Proving Temple's hypothesis for ¹A₁, ³A₁ and ³B₂ in LiH₃⁴⁺ (75° rhombus, R = 1.5 bohr)

Two electrons move in the continuum around fixed nuclei: H(1), Li, H(2) and H(3) go round a rhombus of side R, whose angle at H(1) is 75°, where R = 1.5. In atomic units Ĥ = h₁ + h₂ + 1/r₁₂, with h = −∇²/2 − 1/r_H(1) − 3/r_Li − 1/r_H(2) − 1/r_H(3). Energies omit the nuclear repulsion, 2·1/1.5 + 2·3/1.5 + 3/1.826 + 1/2.38 ≈ 7.396. The point group is C2v, with H(1) at (0, 1.19, −0.30), Li at (0, 0, 0.61), H(2) at (0, −1.19, −0.30) and H(3) at (0, 0, −1.22). In each of the sectors ¹A₁ (totally symmetric), ³A₁ and ³B₂ (transforming like y), the levels are E₀ ≤ E₁ ≤ …, with each multiplet counted once. How much repulsion must a bound on E₁ keep for Temple's inequality to bound E₀?

Bounds are rounded outwards (lower ones and ρ down, upper ones up). Gaps and widths come from the printed numbers, and the gaps are rounded up.

For a normalized ψ of K symmetrized correlated Gaussians, λ = ⟨Ĥ⟩ is an upper bound and r = (Ĥ − λ)ψ is the residual. If λ < ρ ≤ E₁, then (Ĥ − E₀)(Ĥ − ρ) ≥ 0, which gives Temple's E₀ ≥ λ − ‖r‖²/(ρ − λ). Even with half its kinetic energy, h is certified to stay above −11.9. So with T the electrons' kinetic energy and any s > 0, Ĥ + c ≥ (T + s)/2 for c = 23.8 + s/2. Dividing the product by Ĥ + c discounts the residual's short wavelengths, and gives the weighted bound E₀ ≥ λ − μ(ρ + c)/(ρ − λ) for a certified μ ≥ 2⟨r|(T + s)⁻¹|r⟩. Both norms are rounded up far enough to cover the rounding of λ.

The states of h below −0.85 are counted by the eigenvalues above 1 of its Birman–Schwinger kernel. Expanding that in 2024 Sturmians, with a bound on the rest, shows that eigenvalue number 30 is at most 0.976, so there are only 29: 12×a₁ + 7×b₂ + 7×b₁ + 3×a₂. Gaussian orbitals |i⟩ approximate those, and 3×a₁ + b₂ + b₁ more, marked °, allow for correlation. Bounds on their residuals prove h ≥ Σ eᵢ|i⟩⟨i| − 0.85(1 − P), where P projects on all 34. These are the main ones used below, with their radius about the centre of charge, their mean inverse distance from each kind of centre (which shows where they sit) and their e:

orbital | √⟨r²⟩ | ⟨1/r_H(1)⟩ | ⟨1/r_Li⟩ | ⟨1/r_H(3)⟩ | e
1a₁ | 0.809 | 0.68 | 2.97 | 0.56 | −6.405
2a₁ | 1.28 | 0.84 | 0.88 | 1.10 | −3.614
1b₂ | 1.42 | 0.95 | 0.81 | 0.61 | −3.238
3a₁ | 1.9 | 0.61 | 0.82 | 0.55 | −2.464
4a₁ | 1.9 | 0.61 | 0.69 | 0.91 | −2.223
2b₂ | 2.0 | 0.62 | 0.67 | 0.56 | −2.008
5a₁ | 2.2 | 0.58 | 0.62 | 0.53 | −1.838
6a₁ | 2.6 | 0.44 | 0.48 | 0.51 | −1.681
3b₂ | 2.9 | 0.46 | 0.46 | 0.37 | −1.572
7a₁ | 3.6 | 0.34 | 0.44 | 0.29 | −1.302
4b₂ | 3.0 | 0.45 | 0.41 | 0.44 | −1.218
5b₂ | 3.8 | 0.34 | 0.36 | 0.33 | −1.104
13a₁° | 2.3 | 0.71 | 1.44 | 0.49 | −0.662
8b₂° | 2.3 | 0.80 | 1.19 | 0.50 | −0.465
15a₁° | 2.1 | 0.83 | 2.25 | 0.53 | −0.290

Without repulsion a configuration has its bare energy, the sum of its e. A state with an electron outside P is only known to lie above −6.405 − 0.85 = −7.255, a ceiling on every bound from these orbitals. Bazley's projection restores part of the repulsion: by Cauchy–Schwarz, 1/r₁₂ is at least the operator that is (Q r₁₂ Q)⁻¹ on a set Q of configurations and 0 elsewhere, so that replacement lowers every level. A bound is set either by an eigenvalue of the matrix inside Q or by something left outside. Q starts from the lowest two configurations. Each later step adds the lowest one outside if that holds the bound down, and otherwise the one that gains most at that step. The first few give a certificate: with their bare energies D on a diagonal and a rounded matrix M ≥ Q r₁₂ Q, completing squares in D + M⁻¹ − x leaves as many negative ones as there are eigenvalues below x. That is done with the exact M⁻¹ and shown rounded, without terms under 0.0005, and rounding M and x can leave it a little below the table's row for the same configurations. The conclusions use each table's last row, and not these short certificates. Each table also shows how far below λ the two bounds on E₀ fall with that ρ, rounded up.

¹A₁ has 15·16/2 (a₁⊗a₁) + 8·9/2 (b₂⊗b₂) + 8·9/2 (b₁⊗b₁) + 3·4/2 (a₂⊗a₂) = 198 configurations. With K = 256 (120 s), λ = −11.1143151, ‖r‖² = 0.288, s = 5, c = 26.3 and μ = 1.32×10⁻⁶.

added to Q | its bare energy | ρ set by | ρ | ρ − λ | Temple gap | weighted gap
nothing |  | 1a₁ 2a₁ | −10.019 | 1.0953151 | 0.263 | 0.0000197
(1a₁)² | −6.405 − 6.405 = −12.810 | 1a₁ 2a₁ | −10.019 | 1.0953151 | 0.263 | 0.0000197
1a₁ 2a₁ | −6.405 − 3.614 = −10.019 | Q's matrix | −9.337 | 1.7773151 | 0.163 | 0.0000126
1a₁ 4a₁ | −6.405 − 2.223 = −8.628 | Q's matrix | −9.322 | 1.7923151 | 0.161 | 0.0000126
1a₁ 5a₁ | −6.405 − 1.838 = −8.243 | Q's matrix | −9.309 | 1.8053151 | 0.160 | 0.0000125
1a₁ 15a₁° | −6.405 − 0.290 = −6.695 | Q's matrix | −9.300 | 1.8143151 | 0.159 | 0.0000124
1a₁ 6a₁ | −6.405 − 1.681 = −8.086 | Q's matrix | −9.294 | 1.8203151 | 0.159 | 0.0000124
all 198 |  | Q's matrix | −9.249 | 1.8653151 | 0.155 | 0.0000121

Dropping the repulsion already gives ρ > λ. For the first three, with x = −9.323:

rows of M | rows of M⁻¹, to four decimals | diagonal of D + M⁻¹ − x
0.740  −0.181  0.028 | 1.3915  0.1655  0.0082 | −2.0955
−0.181  1.538  −0.330 | 0.1655  0.6949  0.1175 | −0.0011
0.028  −0.330  1.912 | 0.0082  0.1175  0.5432 | 1.2382

The quadratic form is about −2.095(v₁ − 0.079v₂ − 0.004v₃)² + 1.238(v₃ + 0.095v₂)² + 0.0007v₂². Outside Q nothing is below 1a₁ 3a₁ at −8.869, so E₁ ≥ −9.323, against the table's −9.322.

³A₁ has 15·14/2 (a₁⊗a₁) + 8·7/2 (b₂⊗b₂) + 8·7/2 (b₁⊗b₁) + 3·2/2 (a₂⊗a₂) = 164 configurations. With K = 256 (100 s), λ = −9.342989, ‖r‖² = 0.306, s = 5, c = 26.3 and μ = 6.14×10⁻⁶.

added to Q | its bare energy | ρ set by | ρ | ρ − λ | Temple gap | weighted gap
nothing |  | 1a₁ 3a₁ | −8.869 | 0.473989 | 0.646 | 0.000226
1a₁ 2a₁ | −6.405 − 3.614 = −10.019 | 1a₁ 3a₁ | −8.869 | 0.473989 | 0.646 | 0.000226
1a₁ 3a₁ | −6.405 − 2.464 = −8.869 | 1a₁ 4a₁ | −8.628 | 0.714989 | 0.428 | 0.000152
1a₁ 4a₁ | −6.405 − 2.223 = −8.628 | Q's matrix | −8.309 | 1.033989 | 0.296 | 0.000107
1a₁ 7a₁ | −6.405 − 1.302 = −7.707 | Q's matrix | −8.299 | 1.043989 | 0.294 | 0.000106
1a₁ 13a₁° | −6.405 − 0.662 = −7.067 | Q's matrix | −8.290 | 1.052989 | 0.291 | 0.000106
1a₁ 15a₁° | −6.405 − 0.290 = −6.695 | Q's matrix | −8.287 | 1.055989 | 0.290 | 0.000105
all 164 |  | Q's matrix | −8.270 | 1.072989 | 0.286 | 0.000104

Dropping the repulsion already gives ρ > λ. For the first three, with x = −8.31:

rows of M | rows of M⁻¹, to four decimals | diagonal of D + M⁻¹ − x
1.640  −0.017  −0.274 | 0.6246  0.0123  0.0882 | −1.0844
−0.017  1.772  −0.127 | 0.0123  0.5672  0.0385 | 0.0082
−0.274  −0.127  1.958 | 0.0882  0.0385  0.5256 | 0.2076

The quadratic form is about −1.084(v₁ − 0.011v₂ − 0.081v₃)² + 0.215(v₃ + 0.184v₂)² + 0.0011v₂². Outside Q nothing is below 1a₁ 5a₁ at −8.243, so E₁ ≥ −8.31, against the table's −8.309.

³B₂ has 15·8 (a₁⊗b₂) + 8·3 (b₁⊗a₂) = 144 configurations. With K = 256 (110 s), λ = −8.9384622, ‖r‖² = 0.296, s = 5, c = 26.3 and μ = 4.83×10⁻⁶.

added to Q | its bare energy | ρ set by | ρ | ρ − λ | Temple gap | weighted gap
nothing |  | 1a₁ 2b₂ | −8.413 | 0.5254622 | 0.564 | 0.0001645
1a₁ 1b₂ | −6.405 − 3.238 = −9.643 | 1a₁ 2b₂ | −8.413 | 0.5254622 | 0.564 | 0.0001645
1a₁ 2b₂ | −6.405 − 2.008 = −8.413 | 1a₁ 3b₂ | −7.977 | 0.9614622 | 0.308 | 0.0000921
1a₁ 3b₂ | −6.405 − 1.572 = −7.977 | Q's matrix | −7.890 | 1.0484622 | 0.283 | 0.0000849
1a₁ 8b₂° | −6.405 − 0.465 = −6.870 | Q's matrix | −7.882 | 1.0564622 | 0.281 | 0.0000843
1a₁ 5b₂ | −6.405 − 1.104 = −7.509 | Q's matrix | −7.872 | 1.0664622 | 0.278 | 0.0000835
1a₁ 4b₂ | −6.405 − 1.218 = −7.623 | Q's matrix | −7.865 | 1.0734622 | 0.276 | 0.0000830
all 144 |  | Q's matrix | −7.850 | 1.0884622 | 0.272 | 0.0000819

Dropping the repulsion already gives ρ > λ. For the first three, with x = −7.891:

rows of M | rows of M⁻¹, to four decimals | diagonal of D + M⁻¹ − x
1.580  −0.234  −0.319 | 0.6585  0.0744  0.0722 | −1.0935
−0.234  1.965  0.110 | 0.0744  0.5184  −0.0119 | −0.0036
−0.319  0.110  2.798 | 0.0722  −0.0119  0.3661 | 0.2801

The quadratic form is about −1.094(v₁ − 0.068v₂ − 0.066v₃)² + 0.285(v₃ − 0.025v₂)² + 0.0013v₂². Outside Q nothing is below 1a₁ 4b₂ at −7.623, so E₁ ≥ −7.891, against the table's −7.890.

Below, E₀ is enclosed by λ and the smallest gap. Separate Ritz calculations bound E₁ from above. The width of E₀'s enclosure is given relative to the ionization energy (the ion's ground energy, from a separate trial function, less this level's upper bound: −6.403 + 11.114 = 4.711 for ¹A₁, −6.403 + 9.342 = 2.939 for ³A₁, −6.403 + 8.938 = 2.535 for ³B₂).

sector | leading configurations of E₀ → E₁ (uncertified) | E₀ | width | E₁ | E₁ − E₀
¹A₁ | (1a₁)² (96%) → 1a₁ 2a₁ (93%) | [−11.1143272, −11.1143151] | 0.00026% | [−9.249, −9.193] | [1.865, 1.922]
³A₁ | 1a₁ 2a₁ (98%) → 1a₁ 3a₁ (93%) | [−9.343093, −9.342989] | 0.0035% | [−8.27, −8.249] | [1.072, 1.095]
³B₂ | 1a₁ 1b₂ (98%) → 1a₁ 2b₂ (94%) | [−8.9385441, −8.9384622] | 0.0032% | [−7.85, −7.825] | [1.088, 1.114]

The second Ritz value of ψ's Gaussians, −9.190 in ¹A₁, −8.241 in ³A₁ and −7.818 in ³B₂, is above E₁ and would be a false ρ. The lowest triplet is ³A₁, as the same methods give ³B₂ ≥ −8.9385441, ³B₁ ≥ −8.447 and ³A₂ ≥ −7.682.